Model of an ion on its third red and first blue sidebands with a Kerr term: lowest level of a sector

A doublet (σz = ±1, σ₊ = σ₋† = |↑⟩⟨↓|) couples to an untruncated oscillator a. In units of a's quantum,
H = a†a + 2.5σz + 0.5a†²a² + 0.1(a³σ₊ + a†³σ₋) + 0.2(a†σ₊ + aσ₋).
Enclose the lowest energy E among the states that H connects to |0,↓⟩ (no quanta).

Bounds and percentage ranges are rounded outwards (lower ends down, upper ends up). Gaps, misses and percentage errors come from the printed numbers.

a³σ₊ annihilates |0,↓⟩, and a†σ₊ and a†³σ₋ alternately generate |0,↓⟩, |1,↑⟩, |4,↓⟩, |5,↑⟩, |8,↓⟩, …. In this chain d(n) = ⟨n|H|n⟩ and β(n) = ⟨n−1|H|n⟩², counting sites from 0.
|4j,↓⟩: d(2j) = 4j − 2.5 + 0.5(4j)(4j−1) = 8j² + 2j − 2.5, β(2j) = 0.01(4j)(4j−1)(4j−2).
|4j+1,↑⟩: d(2j+1) = (4j+1) + 2.5 + 0.5(4j+1)(4j) = 8j² + 6j + 3.5, β(2j+1) = 0.04(4j+1).
Thus d = −2.5, 3.5, 7.5, 17.5, 33.5, 47.5, 75.5, 93.5, … and β = 0, 0.04, 0.24, 0.2, 3.36, 0.36, 13.2, 0.52, ….

For any weight q > 0, a link can lower the energy by at most qψ(n)² + (β/q)ψ(n−1)², by a completed square. So H ≥ diag R, with R(n) = d(n) − q(n) − β(n+1)/q(n+1) and q(0) = 0. The weights q(2j) = 0.1(4j)(4j−1) and q(2j+1) = 3.2(4j+1) give
R(2j) = 8j² + 2j − 2.5 − 0.1(4j)(4j−1) − 0.0125 = 6.4j² + 2.4j − 2.5125,
R(2j+1) = 8j² + 6j + 3.5 − 3.2(4j+1) − 0.1(4j+2) = 8j² − 7.2j + 0.1.
So R = −2.5125, 0.1, 6.2875, 0.9, 27.8875, … and E ≥ R(0) = −2.5125.

Now keep sites 0 to 3 exact. For the tail, q(2j) = 0.5(4j)(4j−1) and q(2j+1) = 3.2(4j+1) give
R(2j) = 8j² + 2j − 2.5 − 0.5(4j)(4j−1) − 0.0125 = 4j − 2.5125,
R(2j+1) = 8j² + 6j + 3.5 − 3.2(4j+1) − 0.02(4j+2) = 8j² − 6.88j + 0.26.
Beyond site 3, R(n) ≥ R(4) = 5.4875 ≥ x = −2.5068, so there the pivots of H − x, eliminated inwards by p(n) = d(n) − x − β(n+1)/p(n+1), are at least q(n). From q(4) = 28, rounding down:
p(3): 20.0068 − 3.36/28 → 19.8868
p(2): 10.0068 − 0.2/19.8868 → 9.9967
p(1): 6.0068 − 0.24/9.9967 → 5.9827
p(0): 0.0068 − 0.04/5.9827 → 0.0001
All are positive, so E ≥ −2.5068. The state ψ = (100, −3) has Σψ² = 10009 and Σdψ² = −25000 + 31.5 = −24968.5, and the links subtract 2(300√0.04) ≥ 120, so ⟨H⟩ ≤ (−24968.5 − 120)/10009 ≤ −2.5065.

The coupling lowers the level by S = d(0) − E ≈ 0.00669. Each row is a separate certificate, whose pivots keep more digits than the worked ones.
last site kept | lower (pivots) | upper (chain cut there) | gap/S | time
1 | −2.506704 | −2.506659 | 0.0067 | 5 ms
2 | −2.506685976 | −2.506685942 | 5.1e-6 | 5 ms
3 | −2.5066859692 | −2.5066859690 | 3.0e-8 | 5 ms

The bound −2.5125 misses by 87% of S, of which 51% is ⟨R⟩ − R(0) and 49% the dropped squares. Uncertified, ⟨a†a⟩ ≈ 0.00113 and ⟨σz⟩ ≈ −0.998.

Second-order perturbation theory about site 0 gives −2.5 − 0.04/6 ≈ −2.506666667, which is too high by 0.29% of S. Fourth order adds (0.04/6²)(0.04/6 − 0.24/10) ≈ −0.000019259, and the sum, −2.506685926, is too high by 6.4e-4% to 6.5e-4% of S.

With the couplings scaled by λ, new round weights, and the miss and S taken from each row's upper bound:
λ | bound from the least R | E | its miss/S
0.25 | −2.501000 | [−2.500417, −2.500416] | 140%
0.5 | −2.50313 | [−2.50167, −2.50166] | 89%
1.5 | −2.5300 | [−2.5151, −2.5150] | 100%
2 | −2.5500 | [−2.5270, −2.5269] | 86%
3 | −2.6125 | [−2.5616, −2.5615] | 83%